Frustrating spins 5/2 on a triangular prism

All 6 sites have spin s = 5/2. H = Σ J Sᵢ·Sⱼ over 9 bonds:
J = 4 on 1–2, 1–3, 4–5, 4–6
J = −1 on 2–5, 3–6
J = x on 1–4, 2–3, 5–6
As x rises from 0, bound the first point x* at which the ground state's total spin changes.

Bounds are rounded outwards (lower ones down, upper ones up), and the intercepts and slopes of the states' lines are rounded up. Percentages come from the printed bounds.

Write H = A + xB. For x ≤ 0, Lieb–Mattis applies to the sublattices {1,4} and {2,3,5,6}, of spins 2×5/2 = 5 and 4×5/2 = 10, so S = 5. Let E be the lowest energy with S = 5, and F that of the other 15 sectors. Certified diagonalization (0.5 s) gives, at x = 0:
S | multiplets | energy ≥ | slope ⟨B⟩ ≤
1 | 315 | −109.434 | 9.450
2 | 475 | −112.739 | 11.292
3 | 575 | −117.403 | 13.340
4 | 609 | −123.241 | 15.349
5 | 581 | −130.167 | 17.139
6 | 505 | −116.905 | 17.563
7 | 405 | −102.155 | 16.945
8 | 300 | −85.143 | 17.479
The 8 sectors left out have energy ≥ −107.700.

Split B into solvable pieces:
  S₁·S₄ ≥ −(5/2)×(5/2 + 1) = −8.75
  S₂·S₃ ≥ −(5/2)×(5/2 + 1) = −8.75; likewise S₅·S₆
So B ≥ −8.75 − 2×8.75 = −26.25. By Weyl, F ≥ −123.241 − 26.25x while E's state at x = 0 gives E ≤ −130.166 + 17.139x, so x* ≥ 6.925/43.389 ≥ 0.159.

E and F are concave, so they lie above their chords and below their states' lines ⟨A⟩ + x⟨B⟩. The spin holds while one of E's lines is under F's chords, and has changed once one of F's lines is under E's chords. A coarse scan first finds the spin changed at x = 2, so start there.
x = 2: E ≥ −98.793 with line −125.222 + 13.216x, and F ≥ −102.182 (S = 0) with line −85.492 − 8.344x.
  −130.166 + 17.139x minus F's chord is −6.925 at 0 and 6.294 at 2, so x* ≥ 2×6.925/13.219 ≥ 1.04.
  −85.492 − 8.344x minus E's chord is 44.675 at 0 and −3.387 at 2, so x* ≤ 2×44.675/48.062 ≤ 1.86.
x = 1.5: E ≥ −105.829 with line −128.082 + 14.837x, and F ≥ −103.479 (S = 4) with line −117.133 + 9.104x.
  [0, 1.5] is safe: at worst, at 1.5, −105.826 < −103.479.
  −128.082 + 14.837x minus F's chord is −2.3475 at 1.5 and 3.774 at 2, so x* ≥ 1.5 + 0.5×2.3475/6.1215 ≥ 1.69.
  −85.492 − 8.344x minus E's chord is 7.821 at 1.5 and −3.387 at 2, so x* ≤ 1.5 + 0.5×7.821/11.208 ≤ 1.85.
x = 1.8: E ≥ −101.509 with line −126.582 + 13.931x, and F ≥ −100.93 (S = 4) with line −115.048 + 7.844x.
  [1.5, 1.8] is safe: at worst, at 1.8, −101.506 < −100.930.
  −126.582 + 13.931x minus F's chord is −0.5762 at 1.8 and 3.462 at 2, so x* ≥ 1.8 + 0.2×0.5762/4.0382 ≥ 1.828.
  −85.492 − 8.344x minus E's chord is 0.9978 at 1.8 and −3.387 at 2, so x* ≤ 1.8 + 0.2×0.9978/4.3848 ≤ 1.846.
x = 1.85: E ≥ −100.8161 with line −126.2721 + 13.7601x, and F ≥ −101.0426 (S = 0) with line −88.4428 − 6.8106x.
  −126.2721 + 13.7601x minus F's chord is −0.57392 at 1.8 and 0.226685 at 1.85, so x* ≥ 1.8 + 0.05×0.57392/0.800605 ≥ 1.8358.
  −88.4428 − 6.8106x minus E's chord is 0.80712 at 1.8 and −0.22631 at 1.85, so x* ≤ 1.8 + 0.05×0.80712/1.03343 ≤ 1.8391.

So 1.8358 ≤ x* ≤ 1.8391. The width is 0.18% of the lower end, and Weyl's bound reached 8.7% of that end. Classical spins start to cant near 1.33. Further diagonalization finds a ground state with S = 0 at x = 1.85, 2, 3, 5 and 10.